An electron and two charges in a hard spheroid

Let r₁ and r₂ be the distances from z = −0.5 and z = 0.5 on the axis. An electron is kept to r₁ + r₂ < 1.5, with ψ = 0 on the boundary and H = −½∇² + 1/r₁ − 1/r₂, in effective atomic units. Enclose E, the lowest level with L_z = 0, in the 3D continuum.

Bounds are rounded outwards (lower ones down, upper ones up), as are the least and greatest ratios before they are added. Gaps come from the printed numbers.

Removing the wall and the repulsion gives E ≥ −1/2.

With ξ, η = (r₁ ± r₂) and ψ = f(ξ)g(η), 2r₁r₂(H − ε)ψ/ψ = α(ξ) + β(η), where
  αf = (1 − ξ²)f″ − 2ξf′ − ½εξ²f,
  βg = (η² − 1)g″ + 2ηg′ + (½εη² − 2η)g.
For positive f and g that vanish at the wall, min α + min β ≥ 0 proves E ≥ ε, and max α + max β ≤ 0 proves E ≤ ε, since (H − ε)ψ/ψ then has one sign (Barta). Put ξ = 1 + ½t in f and η = 1 − 2t in g, with derivatives in t from now on. When a quotient's numerator and denominator are expanded in t^j(1 − t)^(n − j), it is a weighted mean of the ratios of their coefficients.

At ε = 11:
  αf = −(4t + t²)f″ − (4 + 2t)f′ − (5.5 + 5.5t + 1.375t²)f, and a finite α needs f″(1) = −(6/5)f′(1),
  f = (1 − t)(8 − 3t) = 8 − 11t + 3t²,
  α = (−9.5t + 5.5t² + 4.125t³)/(8 − 3t),
  with ratios 0/8 ≈ 0.000, −9.5/21 ≈ −0.452, −13.5/18 ≈ −0.750, 0.125/5 ≈ 0.025.
  βg = −(t − t²)g″ − (1 − 2t)g′ + (3.5 − 18t + 22t²)g,
  g = 3 + 8t − 7t² − 17t³ + 19t⁴ − 5t⁵,
  β = (2.5 + 18t + 8.5t² − 265.5t³ + 723.5t⁴ − 883.5t⁵ + 508t⁶ − 110t⁷)/(3 + 8t − 7t² − 17t³ + 19t⁴ − 5t⁵),
  with ratios 2.5/3 ≈ 0.833, 35.5/29 ≈ 1.224, 169/104 ≈ 1.625, 134.5/173 ≈ 0.777, 194/146 ≈ 1.329, 101.5/63 ≈ 1.611, 17.5/13 ≈ 1.346, 1.5/1 ≈ 1.500.
Since −0.75 + 0.77 > 0, E ≥ 11.

At ε = 15:
  αf = −(4t + t²)f″ − (4 + 2t)f′ − (7.5 + 7.5t + 1.875t²)f,
  f = (1 − t)(8 − 3t) = 8 − 11t + 3t²,
  α = (−16 − 19.5t + 7.5t² + 5.625t³)/(8 − 3t),
  with ratios −16/8 ≈ −2.000, −67.5/21 ≈ −3.214, −79.5/18 ≈ −4.417, −22.375/5 ≈ −4.475.
  βg = −(t − t²)g″ − (1 − 2t)g′ + (5.5 − 26t + 30t²)g,
  g = 3 + 11t − 2t² − 25t³ − 9t⁴ + 48t⁵ − 31t⁶ + 6t⁷,
  β = (5.5 + 12.5t + 6t² + 88.5t³ − 839.5t⁴ + 2304t⁵ − 3284.5t⁶ + 2615t⁷ − 1086t⁸ + 180t⁹)/(3 + 11t − 2t² − 25t³ − 9t⁴ + 48t⁵ − 31t⁶ + 6t⁷),
  with ratios 5.5/3 ≈ 1.833, 62/38 ≈ 1.632, 304/194 ≈ 1.567, 942.5/521 ≈ 1.809, 1210.5/793 ≈ 1.526, 1212/706 ≈ 1.717, 678.5/369 ≈ 1.839, 192/110 ≈ 1.745, 31.5/17 ≈ 1.853, 1.5/1 ≈ 1.500.
Since −2.00 + 1.86 < 0, E ≤ 15.

Polynomials fitted to flatten α and β do better, and are checked exactly. Numerical solutions guide the fits and each ε. The ranges are taken at ε ≈ E, and gaps are relative to the rise 13.5 above the free level for charge 1.
degree | range of α | range of β | lower | upper | relative gap | seconds
2 | 1.3 | 3.2 | 8 | 25 | 1.3 | 0.2
3 | 0.67 | 1.1 | 11.3 | 16.2 | 0.36 | 0.2
4 | 0.013 | 0.43 | 12.62 | 13.59 | 0.072 | 0.2
6 | 2.9e-5 | 0.023 | 13.007 | 13.054 | 0.0035 | 0.1
8 | 4.5e-8 | 6.7e-4 | 13.0289 | 13.0303 | 1.0e-4 | 0.2
11 | 1.2e-11 | 8.6e-7 | 13.0295786 | 13.0295804 | 1.3e-7 | 0.2
15 | 2.1e-15 | 5.7e-11 | 13.02957951237 | 13.02957951250 | 9.6e-12 | 0.4
α and β approach the separation constants −1.476 and 1.476 (uncertified).

Scaling the wall and both foci together:
focus's z | lower | upper
0.35 | 26.98998 | 26.98999
0.45 | 16.17622 | 16.17623
0.5 | 13.02957 | 13.02958
0.7 | 6.45614 | 6.45615